The spectral gap from a supersymmetric partner

(a) On the line let W = −(1/2)e^(−2x) − (1/4)e^(−x) + 3 and H₋ = −d²/dx² + W² − W′. Bound the gap Δ above its ground state.
(b) As in (a), with W = −(1/2)e^(−2x) − (1/4)e^(−x) + 4.
(c) As in (a), with W = −(1/2)e^(−2x) − (1/4)e^(−x) + 6.

Bounds are rounded outwards (lower ones down, upper ones up). Percentages come from the rounded numbers as printed.

(a) With Q = d/dx + W, H₋ = Q†Q annihilates the normalizable exp(−∫W). QQ† has the same spectrum without that zero, so Δ is the lowest level of H = QQ† = −d²/dx² + V, with V = W² + W′. Put y = e^(−x) > 0, so that y′ = −y and V = y⁴/4 + y³/4 − 31y²/16 − 5y/4 + 9.

The Bakry–Émery bound Δ ≥ inf 2W′ says nothing, as 2W′ = 2y² + y/2 gets down to 0.

For real w(x), integrating ‖ψ′ + wψ‖² by parts gives H = A†A + U, with A = d/dx + w and U = V + w′ − w². As A†A ≥ 0, Δ ≥ inf U, and a number lies under U if the difference can be written with no negative term.

With w = ay², U = (1/4 − a²)y⁴ + y³/4 − (2a + 31/16)y² − 5y/4 + 9, and inf U is largest near a = −0.310. For w = −y²/3,
  w′ = 2y²/3 and w² = y⁴/9
  U = 5y⁴/36 + y³/4 − 61y²/48 − 5y/4 + 9
  U − 138/25 = 5y⁴/36 + y³/4 − 61y²/48 − 5y/4 + 87/25 = (y − 9/5)²(5y²/36 + 3y/4 + 73/95) + (961/4560)(y − 336/155)² ≥ 0
so Δ ≥ 138/25 = 5.52.

With w = by² + a, U = (1/4 − b²)y⁴ + y³/4 − (2ab + 2b + 31/16)y² − 5y/4 + 9 − a², and inf U is largest near a = 0.900 and b = −0.500. For w = 1 − y²/2,
  w′ = y² and w² = y⁴/4 − y² + 1
  U = y³/4 + y²/16 − 5y/4 + 8
  U − 7 = y³/4 + y²/16 − 5y/4 + 1 = (1/4)y(y − 1)² + (9/16)(y − 4/3)² ≥ 0
so Δ ≥ 7.

No orthogonality is needed for an upper bound on the partner. Take ψ = φ = y^(5/2) e^(−2y), so that ψ′/φ = 2y − 5/2. Averaging over the normalized φ², ⟨yⁿ⁺¹⟩/⟨yⁿ⟩ = (n + 5)/4, so ⟨y⟩ = 5/4, ⟨y²⟩ = 15/8, ⟨y³⟩ = 105/32 and ⟨y⁴⟩ = 105/16. Then
  kinetic = ⟨4y² − 10y + 25/4⟩ = 15/2 − 25/2 + 25/4 = 5/4
  potential = ⟨y⁴/4 + y³/4 − 31y²/16 − 5y/4 + 9⟩ = 105/64 + 105/128 − 465/128 − 25/16 + 9 = 401/64
and Δ ≤ 5/4 + 401/64 = 481/64 < 7.52.

So 7.00 ≤ Δ ≤ 7.52, a gap of 7.0% of Δ itself. Numerically (uncertified) Δ ≈ 7.439. On the same scale the lower bounds 5.52 and 7.00 miss it by 26% and 5.9%, and the upper by 1.1%.

(b) Put y = e^(−x) > 0, so that y′ = −y and V = y⁴/4 + y³/4 − 47y²/16 − 7y/4 + 16.

The Bakry–Émery bound Δ ≥ inf 2W′ says nothing, as 2W′ = 2y² + y/2 gets down to 0.

With w = ay², U = (1/4 − a²)y⁴ + y³/4 − (2a + 47/16)y² − 7y/4 + 16, and inf U is largest near a = −0.201. For w = −y²/4,
  w′ = y²/2 and w² = y⁴/16
  U = 3y⁴/16 + y³/4 − 39y²/16 − 7y/4 + 16
  U − 22/3 = 3y⁴/16 + y³/4 − 39y²/16 − 7y/4 + 26/3 = (y − 7/3)²(3y²/16 + 9y/8 + 33/64) + (245/192)(y − 15/7)² ≥ 0
so Δ ≥ 22/3 > 7.33.

With w = by² + a, U = (1/4 − b²)y⁴ + y³/4 − (2ab + 2b + 47/16)y² − 7y/4 + 16 − a², and inf U is largest near a = 1.72 and b = −0.500. For w = 7/4 − y²/2,
  w′ = y² and w² = y⁴/4 − 7y²/4 + 49/16
  U = y³/4 − 3y²/16 − 7y/4 + 207/16
  U − 85/8 = y³/4 − 3y²/16 − 7y/4 + 37/16 = (y − 9/5)²(y/4 + 57/80) + y/200 + 1/250 ≥ 0
so Δ ≥ 85/8 > 10.62.

Take ψ = (1 − y/6)φ with φ = y⁴ e^(−2y), so that ψ′/φ = −y²/3 + 17y/6 − 4. Averaging over the normalized φ², ⟨yⁿ⁺¹⟩/⟨yⁿ⟩ = (n + 8)/4, so ⟨y⟩ = 2, ⟨y²⟩ = 9/2, ⟨y³⟩ = 45/4, ⟨y⁴⟩ = 495/16, ⟨y⁵⟩ = 1485/16 and ⟨y⁶⟩ = 19305/64. Then
  norm = ⟨y²/36 − y/3 + 1⟩ = 1/8 − 2/3 + 1 = 11/24
  kinetic = ⟨y⁴/9 − 17y³/9 + 385y²/36 − 68y/3 + 16⟩ = 55/16 − 85/4 + 385/8 − 136/3 + 16 = 47/48
  potential = ⟨y⁶/144 − 11y⁵/144 + 49y⁴/576 + 85y³/72 − 275y²/144 − 85y/12 + 16⟩ = 2145/1024 − 1815/256 + 2695/1024 + 425/32 − 275/32 − 85/6 + 16 = 3193/768
and Δ ≤ (47/48 + 3193/768)/(11/24) = 3945/352 < 11.21.

So 10.62 ≤ Δ ≤ 11.21, a gap of 5.3% of Δ itself. Numerically (uncertified) Δ ≈ 11.152. On the same scale the lower bounds 7.33 and 10.62 miss it by 34% and 4.8%, and the upper by 0.52%.

(c) Put y = e^(−x) > 0, so that y′ = −y and V = y⁴/4 + y³/4 − 79y²/16 − 11y/4 + 36.

The Bakry–Émery bound Δ ≥ inf 2W′ says nothing, as 2W′ = 2y² + y/2 gets down to 0.

With w = ay², U = (1/4 − a²)y⁴ + y³/4 − (2a + 79/16)y² − 11y/4 + 36, and inf U is largest near a = −0.116. For w = −y²/5,
  w′ = 2y²/5 and w² = y⁴/25
  U = 21y⁴/100 + y³/4 − 363y²/80 − 11y/4 + 36
  U − 127/12 = (21/100)(y² + 25y/42 − 11)² + 17y²/2100 + 1/150 ≥ 0
so Δ ≥ 127/12 > 10.58.

With w = by² + a, U = (1/4 − b²)y⁴ + y³/4 − (2ab + 2b + 79/16)y² − 11y/4 + 36 − a², and inf U is largest near a = 3.47 and b = −0.500. For w = 7/2 − y²/2,
  w′ = y² and w² = y⁴/4 − 7y²/2 + 49/4
  U = y³/4 − 7y²/16 − 11y/4 + 95/4
  U − 18 = y³/4 − 7y²/16 − 11y/4 + 23/4 = (y − 5/2)²(y/4 + 23/48) + (1/3)(y − 23/8)² ≥ 0
so Δ ≥ 18.

Take ψ = φ = y^(15/2) e^(−3y), so that ψ′/φ = 3y − 15/2. Averaging over the normalized φ², ⟨yⁿ⁺¹⟩/⟨yⁿ⟩ = (n + 15)/6, so ⟨y⟩ = 5/2, ⟨y²⟩ = 20/3, ⟨y³⟩ = 170/9 and ⟨y⁴⟩ = 170/3. Then
  kinetic = ⟨9y² − 45y + 225/4⟩ = 60 − 225/2 + 225/4 = 15/4
  potential = ⟨y⁴/4 + y³/4 − 79y²/16 − 11y/4 + 36⟩ = 85/6 + 85/18 − 395/12 − 55/8 + 36 = 1087/72
and Δ ≤ 15/4 + 1087/72 = 1357/72 < 18.85.

So 18.00 ≤ Δ ≤ 18.85, a gap of 4.5% of Δ itself. Numerically (uncertified) Δ ≈ 18.736. On the same scale the lower bounds 10.58 and 18.00 miss it by 44% and 3.9%, and the upper by 0.61%.